Order of two Bloch levels at Γ in a face-centred cubic lattice with space group Fd3̄m

A particle in the infinite continuum has H = −∇² + V, with

V = −2.5 C₁
C₁ = cos(3x + y + z) + cos(3x + y − z) + cos(3x − y + z) − cos(3x − y − z) + cyclic

Lengths are in units of a/2π and energies of (2πħ/a)²/2m, for a cube of side a. Reciprocal vectors G = (h, j, l) have integer entries that are all even or all odd, and |G|² = h² + j² + l².

At Bloch vector k = (0, 0, 0), sector A is even under (x, y, z) → (x, z, y) and (x + π/2, y + π/2, −z), and odd under (−x, y + π/2, z + π/2). Sector B is even under (−z + π/2, y, −x + π/2) and (−y + π/2, −x + π/2, z), and odd under (x + π/2, −y, z + π/2). Bound their lowest levels, E_A and E_B, and Δ = E_B − E_A. “+ cyclic” adds the two images, under x → y → z → x, of all the terms before it in its sum.

Bounds are rounded outwards (lower ones down, upper ones up), and each term in a sum's upper bound is rounded up. Percentages, and bounds on Δ for this V, come from the printed numbers.

Term by term V ≥ −(2.5×12) = −30, and subdividing the cell proves V ≥ v = −21.3.

Sector A has symmetrized waves of kinetic energy 3, 8, 11, …, of which six are needed.

function | kinetic energy t | mean square
f₁ = cos(x + y) sin z − sin(x − y) cos z | 3 | 1/2
f₂ = sin 2x cos 2y cos 2z | 12 | 1/8
f₃ = sin 4x | 16 | 1/2
f₄ = sin 4y cos 2z + cos 2y sin 4z | 20 | 1/2
f₅ = sin 4x sin 2y sin 2z | 24 | 1/8
f₆ = cos 2x cos 4y sin 2z + cos 2x sin 2y cos 4z | 24 | 1/4

C₁f₁ = −f₂ − f₃ + f₄ − f₅ + f₆
Vf₁ = 2.5 f₂ + 2.5 f₃ − 2.5 f₄ + 2.5 f₅ − 2.5 f₆

So f₁ has energy θ = 3, and squared couplings (after normalization) w₂ = 2.5²/4 = 1.5625, w₃ = 2.5² = 6.25, w₄ = 2.5² = 6.25, w₅ = 2.5²/4 = 1.5625 and w₆ = 2.5²/2 = 3.125. W = V − v is nonnegative with mean 21.3 in f₁, so Cauchy–Schwarz gives W ≥ |Wf₁⟩⟨Wf₁|/⟨f₁, Wf₁⟩ (Aronszajn). This rank-one term lifts the lowest level of −∇² + v from −18.3 to at least E, for any E between that and the next level, −13.3, at which Σ w/(t + v − E) ≤ 21.3²/(E + 18.3) − 21.3. At E = −13.31 the left side is 1.5625/4.01 + 6.25/8.01 + 6.25/12.01 + 4.6875/16.01 ≤ 0.390 + 0.781 + 0.521 + 0.293 = 1.985 and the right is at least 69.619, so E_A ≥ −13.31. V averages 0 in f₃, so f₁ + u f₃ has energy (3 + 5 u + 16 u²)/(1 + u²), and u = −0.19 gives E_A ≤ 2.54.

Sector B starts at t = 3, 4, 11, …, of which five are needed.

function | t | mean square
g₁ = sin(x + y) cos z + cos(x − y) sin z | 3 | 1/2
g₂ = sin 2x + sin 2y + sin 2z | 4 | 3/2
g₃ = sin 2x sin 2y sin 2z | 12 | 1/8
g₄ = cos 4x sin 2y + cos 4x sin 2z + cyclic | 20 | 3/2
g₅ = sin 4x cos 2y cos 2z + cyclic | 24 | 3/8

C₁g₁ = −g₂ − 3 g₃ + g₄ + g₅
Vg₁ = 2.5 g₂ + 7.5 g₃ − 2.5 g₄ − 2.5 g₅

Here θ = 3, and w₂ = 2.5²×3 = 18.75, w₃ = 7.5²/4 = 14.0625, w₄ = 2.5²×3 = 18.75 and w₅ = 2.5²×(3/4) = 4.6875. Now W has mean 21.3, and E = −17.35 lies between −18.3 and −17.3. The sum is 18.75/0.05 + 14.0625/8.05 + 18.75/16.05 + 4.6875/20.05 ≤ 375.000 + 1.747 + 1.169 + 0.234 = 378.150, against 21.3²/0.95 − 21.3 ≥ 456.268, so E_B ≥ −17.35. V averages 0 in g₂, so g₁ + u g₂ has energy (3 + 15 u + 12 u²)/(1 + 3 u²), and u = −0.51 gives E_B ≤ −0.85.

So far −19.89 ≤ Δ ≤ 12.46, which leaves the order open. Now let P project on a sector's n functions of least kinetic energy, listed above or not. Ritz's upper bound ignores the rest. Schur's lower bound keeps the couplings to them, but lowers V to −21.3 among them. Aronszajn's lowers W = V + 21.3 ≥ 0 to WP(PWP)⁻¹PW, and also bounds the second level, which Temple's inequality needs.

sector | n | Ritz (upper) | Schur | Aronszajn | Temple | (upper − best lower)/splitting | time
A | 1 | 3.00 | −13.31 | −13.31 | no bound | 249% | 3 ms
A | 4 | 3.00 | −9.77 | −9.38 | no bound | 189% | 3 ms
A | 9 | 1.97 | −0.94 | −0.16 | no bound | 33% | 4 ms
A | 20 | 1.669 | 1.616 | 1.620 | 1.179 | 0.75% | 4 ms
A | 46 | 1.6385 | 1.6373 | 1.6373 | 1.6164 | 0.018% | 8 ms
A | 102 | 1.6376342 | 1.6376314 | 1.6376315 | 1.6375286 | 4.1×10⁻⁵% | 27 ms
B | 1 | 3.00 | −18.32 | −17.35 | no bound | 311% | 4 ms
B | 3 | −1.83 | −12.22 | −10.15 | no bound | 127% | 4 ms
B | 7 | −4.41 | −5.51 | −5.27 | −6.19 | 13% | 4 ms
B | 17 | −4.883 | −4.924 | −4.920 | −5.046 | 0.57% | 4 ms
B | 39 | −4.910722 | −4.910813 | −4.910810 | −4.911599 | 0.0013% | 7 ms

Hence −6.5484442 ≤ Δ ≤ −6.5483535, and B is lower. Among all the levels at this k (uncertified), E_A is shared by bands 7 to 9 and E_B is band 2.

First-order perturbation theory gives Δ = 0, missing the splitting. Second order gives 3 − 1.5625/9 − 6.25/13 − 6.25/17 − 4.6875/21 ≈ 1.755 for A, which is provably too high, by about 1.8% of |Δ|. For B it gives 3 − 18.75/1 − 14.0625/9 − 18.75/17 − 4.6875/21 ≈ −18.639, which is provably too low, by about 210% of |Δ|.

With λV in place of V, the two unrounded second-order sums predict Δ ≈ −20.39 λ².

λ | predicted | certified Δ
−1 | −20.4 | [−6.55, −6.54]
0.25 | −1.27 | [−0.855, −0.854]
0.5 | −5.10 | [−2.45, −2.44]
1 | −20.4 | [−6.55, −6.54]
2 | −81.6 | [−14.0, −13.9]
4 | −326 | [−21.6, −21.5]